An acceptor in a spherical valence band without spin–orbit coupling

The Luttinger parameters are γ₁ = 1 and γ₂ = γ₃ = −0.1. With spin-1 matrices J, in effective atomic units, H = 0.3p² + 0.3(p·J)² − 1/r. Enclose E, the lowest level with total angular momentum F = 3 and even parity, in the 3D continuum.

Bounds are rounded outwards (lower ones down, upper ones up), and each ε up to which W ≥ 0 is proved is rounded down. Gaps and percentages come from the printed numbers.

The bands' inverse masses are 1.2 and 0.6. The kinetic energy is ½p·Gp for a 9×9 matrix G, whose symmetric choice has eigenvalues 0, 0.9 (×5) and 1.5 (×3). The momenta commute, so 0.3iε_abc J_c can be added to G_ab for free, which makes them 0.6 (×6) and 1.8 (×3).

The kinetic energy is at least 0.3p², and the sector's lowest Coulomb level has n = 3, so E ≥ −1/(2·0.6·3²) ≥ −0.09260. From above, the trial function r² e^(−λr) with nℓ = 3d has ⟨H⟩ = (33/70)λ² − (1/3)λ, and λ = 0.35 gives E ≤ −0.05891.

To prove E ≥ ε, show that H − ε has no negative eigenvalue. For a share t of the kinetic energy, write H − ε = [t(p² + λ²)/2 − 1/r] + W. The bracket is diagonal in the Sturmians, which are Coulomb functions with the common exponent λ and ⟨1/r⟩ = 1. Its entries are tλn − 1, with n = radial nodes + ℓ + 1, so only the first few are negative. W is a sum of squares ‖Xψ‖². Projecting each Xψ on a few Sturmians can only lower it, and leaves a finite matrix (Bazley–Fox).

Take t = 0.59, λ = 0.49 and ε = −0.07083, so that W = ½p·(G − 0.59)p + 0.0000005. Drop the last term, which is positive. Let c₁ to c₈ be ψ's coefficients on (nℓ) = 3d, 4d, 5d, 5g, 6d, 6g, 7d, 7g. The bracket is nonnegative on all others, and on these it gives
  −0.1327c₁² + 0.1564c₂² + 0.4455c₃² + 0.4455c₄² + 0.7346c₅² + 0.7346c₆² + 1.0237c₇² + 1.0237c₈².
Projected on n ≤ 6, the term in p·(G − t)p adds
  0.2572(c₁ + 0.3845c₂ − 0.06345c₃ − 1.080c₄ − 0.1243c₅ − 0.4099c₆ − 0.06217c₇ − 0.1602c₈)²
  + 0.2850(c₂ + 0.4025c₃ + 0.05645c₄ − 0.3234c₅ − 1.066c₆ − 0.1617c₇ − 0.4166c₈)²
  + 0.2604(c₃ + 0.1402c₄ + 0.009869c₅ + 0.002144c₆ − 0.4017c₇ − 1.035c₈)²
  + 0.02061(c₄ + 0.2205c₆ − 0.04081c₈)²
  + 0.006270(c₅ + 0.2173c₆ + (2/3)c₇ + 0.5095c₈)²
  + 0.01624(c₆ + (√22/11)c₈)²
  + 0.002450(c₇)²
  + 0.01293(c₈)².
The sum has the diagonal 0.125, 0.479, 0.753, 0.772, 0.775, 1.12, 1.08, 1.38. Eliminating c₈ down to c₁ gives the pivots 1.38, 1.07, 1.10, 0.763, 0.762, 0.662, 0.352, 0.014. With no negative pivots, E ≥ −0.07083.

Now every square is projected on n ≤ N + 1. The upper bound is Rayleigh–Ritz's on n ≤ N, with its own λ, and both are checked in interval arithmetic.
N | functions | λ | t | lower | upper | gap/binding | seconds, given λ
3 | 1 | 0.5 | 0.56 | −0.0703 | −0.058 | 0.18 | 0.2
4 | 2 | 0.45 | 0.598 | −0.0697 | −0.058 | 0.17 | 0.1
5 | 4 | 0.6 | 0.38 | −0.06917 | −0.06894 | 0.0033 | 0.1
7 | 8 | 0.6 | 0.38 | −0.069062 | −0.069035 | 3.9e-4 | 0.1
9 | 12 | 0.6 | 0.38 | −0.0690511 | −0.06904751 | 5.2e-5 | 0.2
12 | 18 | 0.8 | 0.21 | −0.06904830 | −0.069047925 | 5.4e-6 | 0.2
16 | 26 | 0.8 | 0.21 | −0.069048024 | −0.069048001 | 3.3e-7 | 0.2
The binding energy obeys 0.069048001 ≤ −E ≤ 0.069048024, and relative gaps use its lower end. The earlier lower bounds fall short of the best upper one by 34% (heaviest mass) and 2.6% (the worked projection).

At N = 9 and λ = 0.6, a small t leaves more Sturmians with tλn < 1, and a large t makes W ≥ 0 fail sooner:
t | 1/(tλ) | W ≥ 0 is proved up to ε = | lower
0.04 | 41.7 | −0.00720 | none found
0.1 | 16.7 | −0.01800 | none found
0.2 | 8.33 | −0.03600 | −0.0690552
0.38 | 4.39 | −0.06840 | −0.0690511
0.48 | 3.47 | −0.08640 | −0.0865

The best Ritz function's moments (uncertified), with the first trial's in brackets, are ⟨1/r⟩ ≈ 0.138 (0.117), ⟨r⟩ ≈ 8.54 (10.0) and ⟨p²⟩ ≈ 0.197 (0.122). The weights of ℓ = 2 and 4 are 0.8552 and 0.1448.

Other levels, bounded the same way:
sector | level | lower | upper | level − E ≥ | ≤
F = 1, even | 1 | −0.549691 | −0.549681 | −0.480643 | −0.480632
F = 2, odd | 1 | −0.148274 | −0.148267 | −0.079226 | −0.079218

Varying a factor on γ₂ and γ₃:
factor | binding at least | at most
0.3 | 0.057185 | 0.057191
0.6 | 0.060510 | 0.060511
0.9 | 0.066324 | 0.066326
1 | 0.069048 | 0.069049